Weighted clusters for the spin-1/2 Heisenberg model in a field on the dice lattice, h = 1.5

Spins 1/2 sit on the infinite dice lattice (the dual of the tiling 3.6.3.6). Its 2D cell has three sites (A, B1, B2), and B1(1,0) is B1 shifted by (1,0) cells. Each cell's six bonds are equivalent, with J = 1: A–B1, A–B1(1,0), A–B1(0,1), A–B2, A–B2(−1,0), A–B2(0,−1).
H = Σ J Sᵢ·Sⱼ − h Σ Sᶻᵢ counts each bond once, with h = 1.5 and ħ = 1. Bound the ground-state energy per site, e.

Bounds are rounded outwards (lower ones down, upper ones up), and the levels in the term-by-term sum down. Gaps and percentages come from the printed numbers.

Let c be the mean of ⟨S·S⟩ over the bonds and m(A), m(B) those of ⟨Sᶻ⟩ over each letter's sites. Then e = 2c − 0.5 m(A) − m(B). Let each bond take the field 0.25 |J| from an A site and 0.5 |J| from a B site. One bond splits by its total Sᶻ, with levels −0.25 ± √0.265625, −0.125, 0.625. Term by term, e ≥ −2 × 0.7654 = −1.5308.

Any state bounds e from above. These repeat a unit along the given cell vectors, perhaps with commuting or disjoint gates on top, so that interval arithmetic can evaluate them on the infinite lattice.
optimized unit | repeated by | e ≤
three unentangled spins | (1,0) (0,1) | −0.75 + 10⁻⁶
three spins with 6 commuting gates exp(−iθSᶻSᶻ), one a bond, in local axes | (1,0) (0,1) | −0.8711
one 15-site cluster | (2,−3) (1,1) | −0.8473
one 12-site cluster joined by three 4-site gates | (2,0) (0,2) | −0.8855

For Anderson's cluster bound, spread one cell's total couplings, 6 for c, −1.5 for m(A) and −3 for m(B), over the matching terms in a cluster, to make an operator W. Averaged over its symmetry copies, ⟨W⟩ = 3e in the ground state, so e ≥ λ/3 for its lowest eigenvalue λ. The weights can be tuned, and other terms added with weights that cancel over equivalent places, since neither changes that average. These are six of 49 clusters tried with tuned weights, each the best trade-off of bound and simplicity in its size range, except III, picked as a weaker contrast:
I, B1 with its three neighbours and one further site: B1, A, A(−1,0), A(0,−1), B2(−1,−1)
II, a square with two of its ten neighbours: A, B1, A(−1,0), B2(−1,0), A(0,−1), A(−1,1)
III, A with its six neighbours: A, B1, B2, B1(1,0), B1(0,1), B2(−1,0), B2(0,−1)
IV, A with its six neighbours and two further sites: A, B1, B2(−1,0), B2(0,−1), B2, B1(1,0), B1(0,1), A(−1,0), A(0,−1)
V, A with its six neighbours and four further sites: A, B1, B2(−1,0), B2(0,−1), B2, B1(1,0), B1(0,1), A(1,−1), A(−1,1), A(−1,0), A(0,−1)
VI, A with its six neighbours and six further sites: A, B1, B2, B1(1,0), B1(0,1), B2(−1,0), B2(0,−1), A(1,0), A(−1,0), A(0,1), A(0,−1), A(1,−1), A(−1,1)

The table has certified lower bounds on e, with the number of free weights in brackets. The gap is from a row's best bound to the best trial state's energy, relative to that energy's magnitude, 0.8855.
cluster | sites | bonds | equal weights | tuned weights | added pair terms | added three-site terms | gap | seconds
I | 5 | 5 | −1.0064 | −0.9477 (4) | −0.9473 (10) | −0.9473 (19) | 7.0% | 0.1
II | 6 | 6 | −0.9494 | −0.9409 (2) | −0.9348 (6) | −0.9342 (11) | 5.5% | 0.4
III | 7 | 6 | −0.9788 | none free | none free | none free | 11% | 0.2
IV | 9 | 10 | −1.0015 | −0.9201 (9) | −0.9168 (37) | −0.9167 (148) | 3.5% | 4
V | 11 | 14 | −0.9565 | −0.9087 (12) | −0.8957 (56) | not run | 1.2% | 4
VI | 13 | 18 | −0.9211 | −0.9007 (2) | −0.8946 (6) | not run | 1.0% | 3
On VI, tuned weights close 57% of the gap from −0.9211 and added pair terms 17%. The 6 sites of II beat the 7 of III by 0.0446.

Number the sites of VI from 1 to 13. Each row's terms share its weight evenly.
for | terms | equal weight | mean in a ground state of that W | tuned weight
c | 1–2, 1–3, 1–4, 1–5, 1–6, 1–7 | 2 | −0.300 | 3.41
c | 2–9, 2–11, 3–8, 3–10, 4–8, 4–12, 5–10, 5–13, 6–9, 6–13, 7–11, 7–12 | 4 | −0.361 | 2.59
m(A) | 1 | −3/14 | −0.330 | −0.59
m(A) | 8, 9, 10, 11, 12, 13 | −9/7 | −0.219 | −0.91
m(B) | 2, 3, 4, 5, 6, 7 | −3 | 0.357 | −3
Equal weights let c be −0.361 on 2–9 but −0.300 on the equivalent 1–2. Tuning gives these two terms the weights 0.22 and 0.57, and both means become −0.322 in a mixture of the tuned W's lowest states. For total Sᶻ = −5/2, −3/2, −1/2, 1/2, 3/2, W's lowest levels are −1.2678, −2.0008, −2.7022, −2.7020, −2.6799, and no other sector goes below the least of them. With these rounded weights, interval Cholesky factorization proves W ≥ −2.7022, so e ≥ −0.9008. The table's −0.9007 comes from a separate certificate, with the weights tuned to seven decimals.

That optimum still tells apart operators that the lattice makes equivalent. Added terms equalize the set below, the best of up to four tried, using one of the four further free weights.
added terms | mean beforehand | weight
SˣSˣ + SʸSʸ on 1–8, 1–9, 1–10, 1–11, 1–12, 1–13 | 0.097 | −0.41
SˣSˣ + SʸSʸ on 8–10, 8–12, 9–11, 9–13, 10–13, 11–12 | 0.150 | 0.41
The five earlier weights are now 3.5, 2.5, −0.36, −1.14, −3. With this rounding, W ≥ −2.6843, so e ≥ −0.8948, a gain of 0.006. The table's −0.8946 comes from a separate certificate, with all six free weights tuned to seven decimals.

The best lower bound is the table's entry for VI with added pair terms, whose certificate isn't printed. So −0.8946 ≤ e ≤ −0.8855, which is 0.1355 to 0.1446 below the unentangled state's −0.75. Diagonalizing 12 sites with periods (2,−2) (1,1) gives an uncertified −0.9058, which the lower bound rules out for the infinite lattice.
uncertified mean | optimum of cluster VI | best trial state | difference × coefficient in e
c | −0.3216 | −0.3177 | 0.0078
m(A) | −0.3387 | −0.3895 | 0.0254
m(B) | 0.4206 | 0.4447 | −0.0241
The last column adds up to 0.0091, which is cluster VI's gap.

Retuning cluster V, without added terms, at other values of h gives these bounds, beside its uncertified means:
h | e ≥ | c | m(A) | m(B)
0 | −0.6667 | −0.33 | 0.00 | 0.00
0.5 | −0.7424 | −0.33 | −0.31 | 0.40
1 | −0.8248 | −0.33 | −0.31 | 0.40
2 | −0.9957 | −0.31 | −0.23 | 0.39
2.5 | −1.0956 | −0.29 | −0.16 | 0.39
3.5 | −1.3649 | −0.09 | 0.17 | 0.42
Used as a trial state at another h, the original ground state has energy e + (−(1/3)m(A) − (2/3)m(B))(h − 1.5), which can't be below that row's bound. Since e ≤ −0.8855, h = 2.5 gives (1/3)m(A) + (2/3)m(B) ≤ (−1.0956 + 0.8855)/(−1) ≤ 0.211 and h = 0 gives (1/3)m(A) + (2/3)m(B) ≥ (−0.6667 + 0.8855)/1.5 ≥ 0.145.